Delsarte–Yudin bounds for 52 particles on the sphere S² with the double-Gaussian potential exp(−0.6r²) − 0.25 exp(−0.15r²)

N = 52 classical particles lie on the unit sphere in ℝ³, and r is the chord between two. The energy E sums exp(−0.6r²) − 0.25 exp(−0.15r²) over all 1326 pairs, and E₀ is its minimum. Particles may coincide.

Bounds, including those on the energy's second difference in N, are rounded outwards (lower ones down, upper ones up). Gaps and the slack on the trial come from the printed bounds.

Write exp(−0.6r²) − 0.25 exp(−0.15r²) as f(t), with t = x·y = 1 − r²/2. The zonal polynomials of S² are P₁ = t, P₂ = (3t² − 1)/2, P₃ = (5t³ − 3t)/2, P₄ = (35t⁴ − 30t² + 3)/8, P₅ = (63t⁵ − 70t³ + 15t)/8, … By the addition theorem, each structure factor S_k = 1 + (1/26) Σ_pairs P_k(t) is a sum of squares. For h = Σ c_k P_k,
E = 1352 c₀ − 26 h(1) + Σ_pairs (f − h) + 26 Σ_(k≥1) c_k S_k,
so E₀ ≥ 1352 c₀ − 26 h(1) if h ≤ f and c₁, c₂, … ≥ 0. Numerically f = 0.191 + 0.360 P₁ + 0.154 P₂ + 0.0372 P₃ + 0.00633 P₄ + 0.000838 P₅ + (9.07×10⁻⁵) P₆ + (8.33×10⁻⁶) P₇ + (7×10⁻⁷) P₈ + … No coefficient with 1 ≤ k ≤ 20 is below −10⁻⁵.

Linear programs find h, and interval arithmetic proves h ≤ f. The dual optimum (uncertified) gives a particle w partners at each contact point t, and its first negative S_k shows the least degree worth trying next.
degree | t (w) with w ≥ 0.01 | f(t) | lower bound | next S_k ≤ −0.002 (k ≤ 30) | seconds
1 | −0.02 (51) | 0.11 | 145.9 | S₂ = −24 | 0.04
2 | −1 (12.7), 0.307 (38.3) | −0.046, 0.232 | 215.5 | S₃ = −27 | 0.04
3 | −0.586 (25.4), 0.545 (25.6) | −0.006, 0.361 | 235.68 | S₄ = −18 | 0.03
4 | −1 (5.6), −0.306 (26.1), 0.654 (19.3) | −0.046, 0.04, 0.435 | 238.172 | S₅ = −19 | 0.04
5 | −0.78 (14.1), −0.024 (22.6), 0.735 (14.3) | −0.028, 0.109, 0.497 | 238.5267 | S₆ = −14 | 0.04
7 | −0.865 (8.8), −0.36 (16.4), 0.3 (16.5), 0.814 (9.3) | −0.036, 0.029, 0.229, 0.564 | 238.559253 | S₈ = −11 | 0.04
9 | −0.91 (5.9), −0.559 (11.9), −0.043 (14.2), 0.477 (12.1), 0.849 (6.9) | −0.04, −0.003, 0.103, 0.32, 0.595 | 238.559440 | S₁₀ = −8.1 | 0.02

The best of 112 descents has, numerically, the point group C1, 52 inequivalent sites and the Delaunay coordinations 4 (×2), 5 (×13), 6 (×32), 7 (×5), with t from −0.997 to 0.913. Its S_k start 0, 0, 0, 0, 1×10⁻¹⁰, 4×10⁻⁸, 3.1×10⁻⁶, 0.00019. Its verified energy gives 238.559440 ≤ E₀ ≤ 238.559442. Random positions average 253.10, so the correlation energy (the amount that the upper bound saves) is 14.54. Relative to the correlation energy, the gap is 637% at degree 1, 159% at 2, 20% at 3, 2.7% at 4, 0.23% at 5, 0.0013% at 7 and under 0.0001% at 9.

A short certificate is exactly
h = 0.1908716 + 0.360165 P₁ + 0.154459 P₂ + 0.037231 P₃ + 0.006333 P₄ + 0.000837 P₅ + 0.00009 P₆ + 0.000008 P₇,
with h ≤ f proved on 8 subintervals. It has h(1) = 0.7499946 against f(1) = 0.75, so E₀ ≥ 238.558543. Its slack on the trial is 0.000899. From unrounded values, the S_k supply under 0.1% of that. The table shares out the rest, assigning the trial's pairs to the nearest local minimum of f − h.
t | P₁, P₂, P₃, P₄, P₅, P₆, P₇ | f | h | pairs | share of slack
−0.436 | −0.436, −0.215, 0.447, −0.18, −0.216, 0.323, −0.076 | 0.0159968 | 0.0159968 | 805 | 44.3%
0.802 | 0.802, 0.465, 0.087, −0.227, −0.397, −0.395, −0.247 | 0.5529356 | 0.5529349 | 521 | 55.7%

The same h gives E₀ ≥ 0.0954358N² − 0.3749973N for every N.
N | lower | upper
50 | 219.839635 | 219.840460
51 | 229.103653 | 229.104515
52 | 238.558543 | 238.559442
53 | 248.204305 | 248.205241
54 | 258.040938 | 258.041913
With the best bounds for 52, this puts E₀(53) − 2E₀(52) + E₀(51) between 0.1890 and 0.1909.